Extending a lower bound as orbitals are added: 7 electrons in 6 orbitals of the radical C=CC(C)=[N]

The radical C₄H₆N (SMILES C=CC(C)=[N], with its heavy atoms numbered from the left). Its heavy atoms lie in the xy plane. Bond lengths in Å: C3–N 1.23. We keep 7 electrons in 6 localized ROHF/6-31G orbitals of the doublet, and freeze the other 30. Filled in the mean field: 1 = σ(C3–N), 2 = sp(N), 3 = πz(C3–N). Half filled: 4 = p(N). Empty: 5 = πz*(C3–N), 6 = σ*(C3–N).

Let a_p and b_p remove an up and a down electron from orbital p, and E_pq = a_p†a_q + b_p†b_q. Then H = Σ h_pq E_pq + ½ Σ (pq|rs) (E_pq E_rs − δ_qr E_ps) is defined by these rounded integrals, with h_pq = h_qp and (pq|rs) = (qp|rs) = (rs|pq). Any others are set to zero. That can drop small repulsion integrals, apart from their mean field, which we add to h. With that and the rounding, this H is only a model of the active space. Energies are in millihartree.
h11 = −4582, h22 = −3867, h33 = −3403, h44 = −3632, h55 = −3029, h66 = −2948, h12 = −183, h16 = 473, h26 = 54, h35 = 523, h46 = −1
(11|11) = 848, (11|22) = 503, (11|33) = 569, (11|44) = 579, (11|55) = 566, (11|66) = 745, (22|22) = 762, (22|33) = 478, (22|44) = 611, (22|55) = 473, (22|66) = 510, (33|33) = 498, (33|44) = 479, (33|55) = 503, (33|66) = 541, (44|44) = 635, (44|55) = 471, (44|66) = 550, (55|55) = 540, (55|66) = 566, (66|66) = 713
(12|12) = 14, (13|13) = 69, (14|14) = 54, (15|15) = 28, (16|16) = 163, (23|23) = 48, (24|24) = 91, (25|25) = 54, (26|26) = 36, (34|34) = 19, (35|35) = 153, (36|36) = 30, (45|45) = 15, (46|46) = 31, (56|56) = 44
(11|12) = −16, (11|16) = −53, (11|26) = −58, (11|35) = −36, (22|12) = 14, (22|16) = −122, (22|26) = 60, (22|35) = −172, (33|12) = 4, (33|16) = −34, (33|26) = −26, (33|35) = −40, (44|12) = 26, (44|16) = −127, (44|26) = −2, (44|35) = −128, (55|12) = −3, (55|16) = −8, (55|26) = −30, (55|35) = −4, (66|12) = −17, (66|16) = −34, (66|26) = −44, (66|35) = −20
(12|16) = −29, (12|35) = −28, (13|15) = −6, (13|23) = 26, (13|25) = −36, (13|36) = −2, (13|56) = 50, (14|24) = 44, (14|46) = −36, (15|23) = −20, (15|25) = 13, (15|36) = 28, (16|26) = −25, (16|35) = 120, (23|25) = −49, (23|36) = −14, (23|56) = 13, (24|46) = −25, (25|36) = 7, (25|56) = −23, (26|35) = −28, (34|45) = −16, (36|56) = 2

We have numbered the empty orbitals roughly in order of falling occupation, from a preliminary diagonalization of the whole active space. We begin with orbitals 1 to 5, dropping every term of H that has another, and then bring back orbital 6. H, E₀, the operators and the sums over orbitals always refer to the orbitals kept so far.

E₀ is the lowest energy of this finite-basis H for 7 electrons with total spin 1/2. ⟨H⟩ is linear in the moments γ_pq = ⟨E_pq⟩ and Γ(pq|rs) = ⟨E_pq E_rs⟩ − δ_qr γ_ps, the spin-free one- and two-electron reduced density matrices (RDMs). As H is real, we can take the state to be real, with γ_pq = γ_qp and Γ(pq|rs) = Γ(rs|pq) = Γ(qp|sr). Minimizing ⟨H⟩ over all values of the moments that meet a chosen set of necessary conditions is a semidefinite program, and gives a lower bound (the variational 2-RDM method, or bootstrap).

Our operators are the excitations E_pq, the triplet excitations M_pq = √6 b_p†a_q, the singlet pairs S_pq = b_q a_p + b_p a_q, the triplet pairs T_pq = √6 a_q a_p, the hole pairs S† and T†, and c_p = √2 a_p and c†. The square roots only clear fractions. Averaging a state over all directions of its spin leaves γ and Γ unchanged, so we always do so, for trial states too. Then γ and Γ determine the averages of our operators' products. Normal ordering gives
⟨E_pq†E_rs⟩ = δ_pr γ_qs + Γ(qp|rs)
⟨M_pq†M_rs⟩ = 3δ_pr γ_qs − Γ(qp|rs) − 2Γ(qs|rp)
⟨S_pq†S_rs⟩ = Γ(pr|qs) + Γ(ps|qr)
For holes, add 2δ_pq w_rs + 2δ_rs w_pq − δ_ps w_rq − δ_rq w_ps to each Γ(pq|rs), where w = δ − γ.

The N-representability conditions that we impose are:
- Sum rules, two for the number of electrons and one for the total spin: Σ γ_pp = 7, Σ_r Γ(pq|rr) = 6γ_pq and Σ Γ(pq|qp) = −12.
- Box bounds: 0 ≤ γ_pp ≤ 2, 0 ≤ Γ(pp|qq) ≤ 4, and any other γ is within ±1 and Γ within ±2.
- ⟨A†A⟩ ≥ 0 for each single operator A above.
- The square O†O has ⟨O†O⟩ ≥ 0 for every real combination O of the operators in a chosen basis, so that their moment matrix ⟨A†B⟩ is positive semidefinite. It has a block for each type of operator, and the constant 1 counts as type E. Complete blocks give the P (S, T), Q (S†, T†) and G (E, M) conditions.

This H is small enough to diagonalize, so we do that first. To make a trial state, we take the main kets of the exact lowest state, and optimize and round their amplitudes. This trial state, which we don't normalize, gives an upper bound. In its kets, pq creates the singlet pair a_p†b_q† + a_q†b_p†, pp creates a_p†b_p†, and a lone p creates a_p†.
ψ = 100|11 22 33 4⟩ − 18|11 22 55 4⟩ − 6|11 22 45 3⟩ − 3|11 33 55 4⟩ − 2|11 22 35 4⟩
Its energy is U ≈ −16147.004, and its correlation energy, counted from its first ket, is 31. The orbitals hold 2.00, 2.00, 1.93, 1.00 and 0.07 electrons. By the gap we mean U minus the lower bound, and by a gain or loss a rise or fall of the lower bound. We also solve with complete blocks beforehand, and use that bound and E₀ to judge our progress and decide when to stop.

We start with the operators that act only within orbitals {1} or {2, 3, 4, 5}:
Complete blocks: c, c†
Block E: all but E12, E13, E14, E15, E21, E31, E41 and E51
Block M: all but M12, M13, M14, M15, M21, M31, M41 and M51
Block S: all but S12, S13, S14 and S15
Block S†: all but S12†, S13†, S14† and S15†
Block T: all but T12, T13, T14 and T15
Block T†: all but T12†, T13†, T14† and T15†
The bound is then −17721.

At each step we look for single operators or small groups that would rule out the current minimizer, and shortlist them, mainly by cheap estimates that use ψ. We try each candidate by solving again, and keep the one that raises the bound most per operator. Those that we show or work through are picked afterwards: the winner, and a sample that favours large gains and violations. Choices are made before rounding, and ties or very near ties are broken arbitrarily. Gains, losses and computed bounds follow from the rounded gaps, so a very small gain or loss shows as zero. Moments, matrix entries, weights and other diagnostics are each rounded from unrounded values, so they can disagree in the last digits, or show as zero when small. Numbers are computed in floating point unless they are called proved. Proved bounds are rounded outwards, and the windows between them come from the printed numbers, as do percentages. By the minimizer we mean the optimal moments, taken near their analytic centre if they aren't unique.

In tables, O combines the new operators, and perhaps some already in the basis, so that its square has a negative average at the minimizer.

Steps 1 and 2, showing only what we keep:
step | gap | add | O | ⟨O†O⟩ | in ψ | gain
1 | 1574 | M12 | M12 − M22 | −12 | 0 | 826
2 | 748 | S12† | S12† + S44† | −8.0 | 0 | 502

The dual solution is a certificate: it writes ⟨H⟩ as the bound plus nonnegative terms, such as weighted squares. A term's slack is its value in ψ, so the slacks add up to the gap and show where the bound, or ψ, falls short. In a tight certificate, an operator's square can therefore have a large weight only if the operator nearly annihilates ψ. A certificate's split into squares isn't unique, so squares that we quote in different places can come from different splits.

Step 3. The gap is 245.7. We try 28 candidates, and show 8.
Terms with most slack, taking at most one from each block: 36(2 − Γ(12|35)) has 72; 32(2 + Γ(15|23)) has 64; 26(2 + Γ(12|44)) has 52.
The off-diagonal moments that lower the minimizer's energy most, relative to ψ, are Γ(13|25) = 2.00 (0.00 in ψ; coefficient −72 in ⟨H⟩, counting every term with this moment), Γ(12|35) = 2 (0.00 in ψ; coefficient −56 in ⟨H⟩), Γ(12|53) = 2 (0.00 in ψ; coefficient −56 in ⟨H⟩) and Γ(12|44) = −2 (0.00 in ψ; coefficient 52 in ⟨H⟩).
add | O | ⟨O†O⟩ | in ψ | gain
E12 | E12 − E35 | −3.9 | 0.06 | 159.3
E13 | E13 − 0.6 E52 | −1.7 | 0.69 | 95.1
E21 | E21 − E35 | −3.9 | 0.06 | 164.6
M13 | M13 + M25 | −6.1 | 0.01 | 82.5
M15 | M15 + M23 | −6.3 | 0.01 | 139.0
T13† | T13† − T25† | −5.6 | 0 | 66.2
T14† | T14† + T24† | −5.7 | <0.01 | 48.9
T15† | T15† − T25† | −6.0 | 0 | 41.1
We keep E21, which moves an electron from σ(C3–N) to sp(N). Since E21 puts an electron into the nearly full sp(N), it nearly annihilates ψ, and its square averages to only 0.0017 there. The new certificate has E21 in the square of E21 − 0.19 E35 − 0.14 E55 + 0.4 + …, with weight 97, and its cross terms with E21 supply −36 of the coefficient −56 of Γ(12|35) in ⟨H⟩.

Steps 4 to 6, showing only what we keep:
step | gap | add | O | ⟨O†O⟩ | in ψ | gain
4 | 81.1 | E15 | E15 + E32 | −3.9 | 0.07 | 69.9
5 | 11.18 | S14† | S14† + S24† | −0.31 | 0.001 | 8.28
6 | 2.900 | E12 | E12 − 0.8 E35 | −0.15 | 0.040 | 0.857

With 6 operators added, the gap is 2.043. We stop here, and accept this gap against the 1.331 that complete blocks would leave. We try removing each operator in turn, and drop 45 that add little. We keep these, with a gap of 2.072:
Block E: all but E13, E14, E24, E31, E34, E41, E42, E43, E44, E45, E51 and E54
Block M: M11, M12, M22, M23, M25, M32, M33, M35, M44, M52, M53, M55
Block S: S22, S33, S35, S44, S55
Block S†: all but S13†, S15†, S23†, S25†, S34† and S45†

The sum-of-squares certificate for the conditions that we chose, rounded to rational numbers and verified in exact arithmetic, proves E₀ ≥ −16149.076.

With the trial state, we have proved −16149.076 ≤ E₀ ≤ −16147.004, a window of 2.072, or 6.7% of ψ's correlation energy. Our earlier diagonalization gave E₀ ≈ −16147.139, so the lower bound is off by 1.937 and the upper by 0.135.

Now bring back orbital 6, σ*(C3–N). That can lower E₀, so the last lower bound need not hold.

As before, we first diagonalize H, solve with complete blocks, and make a trial state:
ψ = 100|11 22 33 4⟩ − 16|11 22 55 4⟩ − 6|11 22 45 3⟩ − 5|22 33 66 4⟩ − 3|11 33 55 4⟩ + 3|14 22 33 6⟩ − 3|16 22 35 4⟩ − 2|11 22 35 4⟩ + 2|11 26 35 4⟩ + 2|13 22 56 4⟩ + |11 24 33 6⟩ − |11 33 66 4⟩ − |12 33 66 4⟩ + |16 22 33 4⟩ + |22 55 66 4⟩
Its energy is U ≈ −16175.681, and its correlation energy, counted from its first ket, is 60. The orbitals hold 1.99, 2.00, 1.94, 1.00, 0.07 and 0.02 electrons, each rounded separately.

With the basis that we have, the bound is −22278.

No operator in the basis acts on the new orbital yet. So for as long as box bounds account for over 30% of the gap, we try whole classes of operators that do, and keep the class that gains most per operator if it closes at least a fifth of the gap. The gap is 6102.
Terms with most slack: 240(2 + Γ(16|53)) has 488; 240(2 + Γ(16|35)) has 443.
Off the diagonal, the energy is lowered most by γ16 = −0.67 (−0.01 in ψ; coefficient 946 in ⟨H⟩), Γ(16|44) = 2 (−0.01 in ψ; coefficient −254 in ⟨H⟩) and Γ(35|44) = 2 (0.02 in ψ; coefficient −256 in ⟨H⟩).
add | gain
E16, E26, E36, E46, E56 | 3399
E16, E26, E36, E46, E56, E61, E62, E63, E64, E65, E66 | 5145
E61, E62, E63, E64, E65 | 2838
M16, M26, M36, M46, M56 | 2419
M16, M26, M36, M46, M56, M61, M62, M63, M64, M65, M66 | 3947
M61, M62, M63, M64, M65 | 1772
S16, S26, S36, S46, S56, S66 | 1647
S16†, S26†, S36†, S46†, S56†, S66† | 2747
T16, T26, T36, T46, T56 | 92
T16†, T26†, T36†, T46†, T56† | 91
We keep E16, E26, E36, E46 and E56.

The gap is 2703.
Terms with most slack: 166(2 + Γ(35|66)) has 332; 163(2 + Γ(16|16)) has 310; 140(2 + Γ(16|66)) has 281.
Off the diagonal, the energy is lowered most by Γ(16|44) = 2 (−0.01 in ψ; coefficient −254 in ⟨H⟩), Γ(35|44) = 2 (0.02 in ψ; coefficient −256 in ⟨H⟩), Γ(16|16) = −2 (−0.10 in ψ; coefficient 163 in ⟨H⟩) and Γ(13|65) = −2 (0.00 in ψ; coefficient 100 in ⟨H⟩).
add | gain
E61, E62, E63, E64, E65 | 805
E61, E62, E63, E64, E65, E66 | 1746
M16, M26, M36, M46, M56 | 966
M16, M26, M36, M46, M56, M61, M62, M63, M64, M65, M66 | 2154
M61, M62, M63, M64, M65 | 342
S16, S26, S36, S46, S56, S66 | 1592
S16†, S26†, S36†, S46†, S56†, S66† | 2001
T16, T26, T36, T46, T56 | 379
T16†, T26†, T36†, T46†, T56† | 23
We keep S16†, S26†, S36†, S46†, S56† and S66†.

The gap is 702.
Terms with most slack: 100(2 + Γ(13|56)) has 197; the square of S26† − 0.98 S11† − 0.94 S66† − 0.87 S16† + … with weight 37 has 127.
Off the diagonal, the energy is lowered most by Γ(35|44) = 1.30 (0.02 in ψ; coefficient −256 in ⟨H⟩), Γ(13|56) = −2 (−0.03 in ψ; coefficient 100 in ⟨H⟩) and γ35 = −0.14 (0.02 in ψ; coefficient 1046 in ⟨H⟩).
add | gain
E61, E62, E63, E64, E65 | 178
E61, E62, E63, E64, E65, E66 | 437
M16, M26, M36, M46, M56 | 501
M16, M26, M36, M46, M56, M61, M62, M63, M64, M65, M66 | 631
M61, M62, M63, M64, M65 | 130
S16, S26, S36, S46, S56, S66 | 241
T16, T26, T36, T46, T56 | 106
T16†, T26†, T36†, T46†, T56† | 9
We keep M16, M26, M36, M46 and M56.

Step 1. The gap is 201.4. We try 30 candidates, and show 7.
Slack in each block or other part of the certificate, leaving out any that rounds to zero: single operators 5, E 47, M 35, S† 114.
Terms with most slack: the square of S11† + 0.92 S16† − 0.9 S26† + 0.7 S66† + … with weight 43 has 93; the square of E16 + 0.31 E53 + 0.31 E35 − 0.73 + … with weight 340 has 32.
Off the diagonal, the energy is lowered most by γ16 = −0.19 (−0.01 in ψ; coefficient 946 in ⟨H⟩), Γ(16|35) = −0.50 (−0.15 in ψ; coefficient 240 in ⟨H⟩), Γ(35|44) = 0.32 (0.02 in ψ; coefficient −256 in ⟨H⟩) and Γ(22|35) = 0.26 (0.03 in ψ; coefficient −344 in ⟨H⟩).
add | O | ⟨O†O⟩ | in ψ | gain
E31 | E31 − 0.7 E25 + 0.6 E56 | −0.16 | 0.035 | 8.7
E44 | E26 + 0.8 E44 − 0.5 E11 | −0.65 | 0.049 | 58.9
E66 | E26 − 0.9 E66 | −0.48 | 0.021 | 58.9
M41 | M46 + 0.3 M41 | −0.27 | 0.25 | 6.0
M65 | M56 − M65 | −8.5 | 0.21 | 33.0
S66 | S55 + S66 | −5.8 | 0.12 | 33.2
S13† | S13† + 0.3 S56† | −0.24 | 0.10 | 16.2
We keep E44, which counts the electrons in p(N). The new certificate has E44 in the square of E44 + 0.96 E22 − 0.8 E35 − 0.41 E53 − 3.97 + …, with weight 75, and its cross terms with E44 supply −183 of the coefficient −256 of Γ(35|44) in ⟨H⟩.

Step 2. The gap is 142.5. We try 29 candidates, and show 6.
Slack by part: single operators 5, E 25, M 22, S 1, S† 90.
Off the diagonal, the energy is lowered most by Γ(56|56) = −1.94 (0.00 in ψ; coefficient 44 in ⟨H⟩), Γ(16|35) = −0.40 (−0.15 in ψ; coefficient 240 in ⟨H⟩), Γ(16|16) = −0.30 (−0.10 in ψ; coefficient 163 in ⟨H⟩) and Γ(22|35) = 0.067 (0.033 in ψ; coefficient −344 in ⟨H⟩).
add | O | ⟨O†O⟩ | in ψ | gain
E65 | E56 + E65 | −3.9 | 0.08 | 60.9
M51 | M36 + 0.8 M25 − 0.2 M51 | −0.19 | 0.13 | 6.8
M61 | M16 − 0.1 M53 − 0.1 M61 | −0.10 | 0.056 | 19.1
M65 | M56 − M65 | −11 | 0.2 | 59.5
S66 | S55 + S66 | −7.6 | 0.12 | 62.9
S13† | S13† + 0.3 S56† | −0.13 | 0.10 | 9.9
We keep S66, which takes a singlet pair from σ*(C3–N). Since S66 takes an electron from the nearly empty σ*(C3–N), it nearly annihilates ψ, and its square averages to only 0.011 there. The new certificate has S66 in the square of S66 + 0.77 S55 + 0.37 S44 + 0.18 S33 + …, with weight 12, and its cross terms with S66 supply 36 of the coefficient 44 of Γ(56|56) in ⟨H⟩.

Step 3. The gap is 79.6. We try 30 candidates, and show 7.
Off the diagonal, the energy is lowered most by Γ(16|35) = −0.41 (−0.15 in ψ; coefficient 240 in ⟨H⟩), Γ(16|16) = −0.31 (−0.10 in ψ; coefficient 163 in ⟨H⟩), Γ(22|35) = 0.10 (0.03 in ψ; coefficient −344 in ⟨H⟩) and Γ(11|26) = 0.10 (−0.02 in ψ; coefficient −116 in ⟨H⟩).
add | O | ⟨O†O⟩ | in ψ | gain
E51 | E36 + 0.1 E51 + 0.05 E52 | −0.011 | 0.025 | 0.5
E61 | E35 + 0.8 E16 + 0.3 E53 + 0.3 E61 | −0.19 | 0.089 | 31.2
M45 | M45 − M56 | −5.1 | 0.12 | 0.0
M61 | M16 − 0.2 M61 − 0.1 M53 | −0.12 | 0.17 | 19.2
M64 | M35 + 0.2 M44 + 0.2 M64 − 0.1 M53 | −0.13 | 0.20 | 0.0
S46 | S46 + S55 | −3.4 | 0.11 | 0.0
S13† | S13† + 0.3 S56† | −0.15 | 0.10 | 10.8
We keep E61, which moves an electron from σ(C3–N) to σ*(C3–N).

Step 4. The gap is 48.4. We try 30 candidates, and show 9.
Off the diagonal, the energy is lowered most by Γ(16|35) = −0.23 (−0.15 in ψ; coefficient 240 in ⟨H⟩), Γ(16|16) = −0.21 (−0.10 in ψ; coefficient 163 in ⟨H⟩), Γ(22|35) = 0.07 (0.03 in ψ; coefficient −344 in ⟨H⟩) and Γ(26|35) = 0.29 (0.08 in ψ; coefficient −56 in ⟨H⟩).
add | O | ⟨O†O⟩ | in ψ | gain
E31 | E56 + 0.8 E31 | −0.10 | 0.009 | 7.4
M21 | M12 + M21 − 0.9 M33 | −0.15 | 0.072 | 2.0
M45 | M45 − M56 | −4.7 | 0.12 | 0.0
M66 | M66 + 0.8 M22 | −0.12 | 0.027 | 10.5
S11 | S66 + 0.6 S55 + 0.2 S33 + 0.1 S11 + 0.1 S22 | −0.058 | 0.075 | 1.9
S12 | S66 − 0.6 S55 + 0.5 S44 − 0.2 S12 | −0.074 | 0.11 | 0.9
S46 | S46 + S55 | −3.1 | 0.11 | 0.0
S13† | S13† + 0.2 S56† | −0.077 | 0.033 | 5.1
T15†, T36† | T15† + 0.5 T36† | −0.048 | 0.014 | 1.4
We keep M66, which flips the spin in σ*(C3–N). The new certificate has M66 in the square of M66 + 0.86 M11 + 0.36 M22 − 0.04 M33 + …, with weight 106, and its cross terms with M66 supply 16 of the coefficient 30 of Γ(36|63) in ⟨H⟩.

Step 5. The gap is 37.9. We try 29 candidates, and show 12.
Terms with most slack: the square of M16 + 0.3 M26 + 0.15 M66 + 0.14 M11 + … with weight 182 has 10; the square of E16 − 0.37 E22 − 0.35 E26 + 1.41 + … with weight 494 has 7; the square of S22† + 0.78 S11† + 0.45 S33† + 0.29 S44† + … with weight 52 has 3.7.
(a) The minimizer has Γ(13|56) = −0.089 (−0.03 in ψ; coefficient 100 in ⟨H⟩), Γ(56|65) = −0.028 (0.001 in ψ; coefficient 44 in ⟨H⟩), γ11 = 1.96, γ66 = 0.03 and Γ(13|31) = −1.91. For O = E56 + 0.8 E31,
⟨O†O⟩ = [γ66 + Γ(56|65)] + 0.64[γ11 + Γ(13|31)] + 1.6Γ(13|56) = 0.002 + 0.032 − 0.142 = −0.108, against 0.009 in ψ.
Adding E31 gains 9.6.
(b) The minimizer has Γ(15|36) = −0.18 (0.02 in ψ; coefficient 56 in ⟨H⟩) and Γ(16|16) = −0.20 (−0.10 in ψ; coefficient 163 in ⟨H⟩). For A = M16, B = M53 and C = M61,
⟨A†A⟩ = 3γ66 − 2Γ(11|66) − Γ(16|61) = 0.071
⟨A†B⟩ = −2Γ(15|36) − Γ(16|35) = 0.57, ⟨B†B⟩ = 3γ33 − 2Γ(33|55) − Γ(35|53) = 5.72
⟨A†C⟩ = −3Γ(16|16) = 0.59, ⟨B†C⟩ = −2Γ(13|56) − Γ(16|53) = 0.13, ⟨C†C⟩ = 3γ11 − 2Γ(11|66) − Γ(16|61) = 5.86
So O = A − 0.1B − 0.1C has ⟨O†O⟩ = −0.043, against 0.056 in ψ.
Adding M61 gains 5.9.
(c) The minimizer has Γ(45|65) = −0.66 (0.00 in ψ; coefficient 0 in ⟨H⟩), γ55 = 0.09, Γ(44|55) = 0.12, Γ(45|54) = −0.04 and Γ(55|66) = 0.05. For O = M45 − M56,
⟨O†O⟩ = [3γ55 − 2Γ(44|55) − Γ(45|54)] + [3γ66 − 2Γ(55|66) − Γ(56|65)] + 6Γ(45|65) = 0.07 + 0.02 − 3.96 = −3.87, against 0.12 in ψ.
Adding M45 gains 0.0. The new minimizer satisfies this square mainly by moving Γ(45|65) from −0.66 to −0.01.
Gains from other candidates: E45 → 0.0; M21 → 2.7; M51 → 1.0; M62 → 0.4; S11 → 2.2; S46 → 0.0; S13† → 3.4; S34† and S45† → 0.7; T15† and T36† → 1.3.
We keep E31, which moves an electron from σ(C3–N) to πz(C3–N).

Step 6. The gap is 28.34. We try 30 candidates, and show 8.
Slack by part: single operators 0.4, E 7.9, M 11.2, S 2.4, S† 6.4.
Terms with most slack: the square of M16 + 0.52 M35 + 0.37 M26 + 0.15 M44 + … with weight 106 has 6; the square of E16 − 0.4 E26 + 0.36 E35 + 0.97 + … with weight 435 has 5.
(a) The minimizer has Γ(11|33) = 3.78 (3.85 in ψ) and Γ(15|36) = −0.15 (0.02 in ψ; coefficient 56 in ⟨H⟩). For A = S13† and B = S56†,
⟨A†A⟩ = 2 − γ11 − γ33 + Γ(11|33) + Γ(13|31) = 0.011
⟨A†B⟩ = Γ(15|36) + Γ(16|35) = −0.33, ⟨B†B⟩ = 2 − γ55 − γ66 + Γ(55|66) + Γ(56|65) = 1.92
So O = A + 0.2B has ⟨O†O⟩ = −0.044, against 0.033 in ψ.
Adding S13† gains 2.21.
(b) The minimizer has Γ(15|36) = −0.15 (0.02 in ψ; coefficient 56 in ⟨H⟩) and Γ(16|16) = −0.18 (−0.10 in ψ; coefficient 163 in ⟨H⟩). For A = M16, B = M53 and C = M61,
⟨A†A⟩ = 3γ66 − 2Γ(11|66) − Γ(16|61) = 0.047
⟨A†B⟩ = −2Γ(15|36) − Γ(16|35) = 0.48, ⟨B†B⟩ = 3γ33 − 2Γ(33|55) − Γ(35|53) = 5.71
⟨A†C⟩ = −3Γ(16|16) = 0.53, ⟨B†C⟩ = −2Γ(13|56) − Γ(16|53) = 0.08, ⟨C†C⟩ = 3γ11 − 2Γ(11|66) − Γ(16|61) = 5.87
So O = A − 0.1B − 0.1C has ⟨O†O⟩ = −0.038, against 0.056 in ψ.
Adding M61 gains 4.75.
(c) The minimizer has Γ(16|16) = −0.176 (−0.10 in ψ; coefficient 163 in ⟨H⟩), Γ(36|36) = −0.12 (0.00 in ψ; coefficient 30 in ⟨H⟩), Γ(11|11) = 1.96, Γ(13|13) = 0.01, Γ(33|33) = 1.91 and Γ(66|66) = 0.010. For O = S66 + 0.1 S11 + 0.06 S33,
⟨O†O⟩ = 2Γ(66|66) + 0.02Γ(11|11) + 0.0072Γ(33|33) + 0.4Γ(16|16) + 0.24Γ(36|36) + 0.024Γ(13|13) = 0.020 + 0.039 + 0.014 − 0.070 − 0.029 + 0.000 = −0.026, against 0.025 in ψ.
Adding S11 gains 2.35.
Gains from other candidates: E51 → 0.69; E62 → 3.73; M45 → 0.00; S12 → 0.27; S26 → 0.25.
We keep M61, which moves an electron from σ(C3–N) to σ*(C3–N) and flips its spin. To see why M16 and M61 go together, note that M16|22 33 66 4⟩ = −M61|11 22 33 4⟩. These kets have amplitudes −5 and 100 in ψ, so they cancel in M16 − 0.05 M61. Its square averages to 0.0056 in ψ, against 0.020 for M16 alone. The new certificate has M61 in the square of M16 + 0.69 M35 − 0.27 M33 − 0.09 M61 + …, with weight 67, and its cross terms with M61 supply 37 of the coefficient 163 of Γ(16|16) in ⟨H⟩.

Step 7. The gap is 23.59. We try 30 candidates, and show 12.
(a) The minimizer has Γ(33|66) = 0.040 (0.023 in ψ) and Γ(16|35) = −0.19 (−0.15 in ψ; coefficient 240 in ⟨H⟩). For A = M36 and B = M51,
⟨A†A⟩ = 3γ66 − 2Γ(33|66) − Γ(36|63) = 0.017
⟨A†B⟩ = −Γ(15|36) − 2Γ(16|35) = 0.41, ⟨B†B⟩ = 3γ11 − 2Γ(11|55) − Γ(15|51) = 5.71
So O = A − 0.07B has ⟨O†O⟩ = −0.012, against 0.0050 in ψ.
Adding M51 gains 0.69.
(b) The minimizer has Γ(16|26) = 0.10 (0.02 in ψ; coefficient −50 in ⟨H⟩) and Γ(16|35) = −0.19 (−0.15 in ψ; coefficient 240 in ⟨H⟩). For A = E16, B = E53, C = E61 and D = E62,
⟨A†A⟩ = γ66 + Γ(16|61) = 0.0278
⟨A†B⟩ = Γ(16|35) = −0.194, ⟨B†B⟩ = γ33 + Γ(35|53) = 1.90
⟨A†C⟩ = Γ(16|16) = −0.120, ⟨B†C⟩ = Γ(16|53) = 0.04, ⟨C†C⟩ = γ11 + Γ(16|61) = 1.98
⟨A†D⟩ = Γ(16|26) = 0.102, ⟨B†D⟩ = Γ(26|53) = −0.03, ⟨C†D⟩ = γ12 + Γ(16|62) = 0.00, ⟨D†D⟩ = γ22 + Γ(26|62) = 1.97
So O = A + 0.1B + 0.06C − 0.05D has ⟨O†O⟩ = −0.0038, against 0.0049 in ψ.
Adding E62 gains 4.33.
(c) The minimizer has Γ(45|65) = −0.10 (0.00 in ψ; coefficient 0 in ⟨H⟩), Γ(44|66) = 0.05, Γ(46|64) = −0.03 and Γ(55|55) = 0.06. For O = S46 + 0.8 S55,
⟨O†O⟩ = [Γ(44|66) + Γ(46|64)] + 1.28Γ(55|55) + 3.2Γ(45|65) = 0.02 + 0.08 − 0.32 = −0.22, against 0.074 in ψ.
Adding S46 gains 0.02. The new minimizer satisfies this square mainly by moving Γ(45|65) from −0.10 to 0.01.
Gains from other candidates: M21 → 1.49; M45 → 0.00; M62 → 1.44; M63 → 0.18; S11 → 1.26; S12 → 0.97; S13† → 0.42; T13, T23 and T56 → 0.49; T23 and T56 → 0.23.
We keep E62, which moves an electron from sp(N) to σ*(C3–N).

Step 8. The gap is 19.26. We try 30 candidates, and show 7.
Slack by part: single operators 0.5, E 4.7, M 7.1, S 2.3, S† 4.7.
Terms with most slack: the square of M16 + 0.86 M35 − 0.47 M66 + 0.39 M22 + … with weight 58 has 3.8; the square of E16 + 0.48 E35 − 0.33 E22 + 1.19 + … with weight 427 has 2.3.
Off the diagonal, the energy is lowered most by Γ(16|35) = −0.19 (−0.15 in ψ; coefficient 240 in ⟨H⟩), Γ(22|35) = 0.057 (0.033 in ψ; coefficient −344 in ⟨H⟩), Γ(34|45) = 0.28 (0.09 in ψ; coefficient −32 in ⟨H⟩) and Γ(11|26) = 0.03 (−0.02 in ψ; coefficient −116 in ⟨H⟩).
add | O | ⟨O†O⟩ | in ψ | gain
E63 | E36 + 0.07 E63 + 0.05 E52 | −0.0077 | 0.012 | 0.69
M21 | M12 + M21 + 0.9 M11 + 0.9 M22 | −0.064 | 0.043 | 0.94
M43 | M36 − 0.1 M43 | −0.021 | 0.046 | 0.01
M45 | M56 − 0.9 M45 | −0.40 | 0.10 | 0.00
S11 | S66 + 0.07 S33 + 0.06 S11 | −0.010 | 0.020 | 1.18
S46 | S46 + 0.7 S55 | −0.18 | 0.059 | 0.02
S34†, S45† | S34† − 0.3 S45† | −0.058 | 0.067 | 0.45
We keep S11, which takes a singlet pair from σ(C3–N). Note that S66|22 33 66 4⟩ = S11|11 22 33 4⟩. These kets have amplitudes −5 and 100 in ψ, so they cancel in S66 + 0.05 S11. Its square averages to 0.0012 in ψ, against 0.011 for S66 alone. The new certificate has S11 in the square of S66 + 0.14 S55 + 0.09 S35 + 0.06 S11 + …, with weight 95.

With 24 operators added, the gap is 18.08. We stop here, and accept this gap against the 11.05 that complete blocks would leave. We try removing each operator in turn, and drop 10 that add little. We keep these, with a gap of 18.54:
Block E: all but E11, E13, E14, E24, E34, E41, E42, E43, E45, E51, E54, E63, E64, E65 and E66
Block M: M11, M12, M16, M22, M26, M33, M35, M44, M53, M55, M61, M66
Block S: S11, S22, S33, S35, S44, S55, S66
Block S†: all but S13†, S15†, S23†, S25†, S34†, S36†, S45† and S56†

The sum-of-squares certificate for the conditions that we chose, rounded to rational numbers and verified in exact arithmetic, proves E₀ ≥ −16194.22. These are some of its main squares:
weight | operator | slack
500 | E16 + 0.3 E35 − 0.23 E26 + 0.32 + … | 2.1
192 | E33 + 0.92 E55 + 0.89 E22 − 4.63 + … | 0.5
138 | M16 + 0.32 M26 + 0.27 M35 + 0.11 M44 + … | 2.0
110 | E35 − 0.3 E22 − 0.29 E21 + 0.68 + … | 0.5
37 | M35 + 0.81 M22 + 0.37 M11 − 0.34 M33 + … | 1.8
The sum E33 + E55 counts the electrons in πz(C3–N) and πz*(C3–N) together, and that number fluctuates much less than its parts: its variance is 0.0034 in ψ, against 0.11 for E33 alone.

With the trial state, we have proved −16194.22 ≤ E₀ ≤ −16175.68, a window of 18.54, or 31% of ψ's correlation energy. Our earlier diagonalization gave E₀ ≈ −16177.23, so the lower bound is off by 16.99 and the upper by 1.55.

Here is a summary, with the gaps that complete blocks would leave, alone and with the T1 and T2 conditions (⟨O†O + OO†⟩ ≥ 0 for every cubic O):
orbitals | operators kept | gap | with P, Q and G | with T1 and T2 too
5 | 40 | 2.072 | 1.331 | 0.145
6 | 54 | 18.54 | 11.05 | 2.731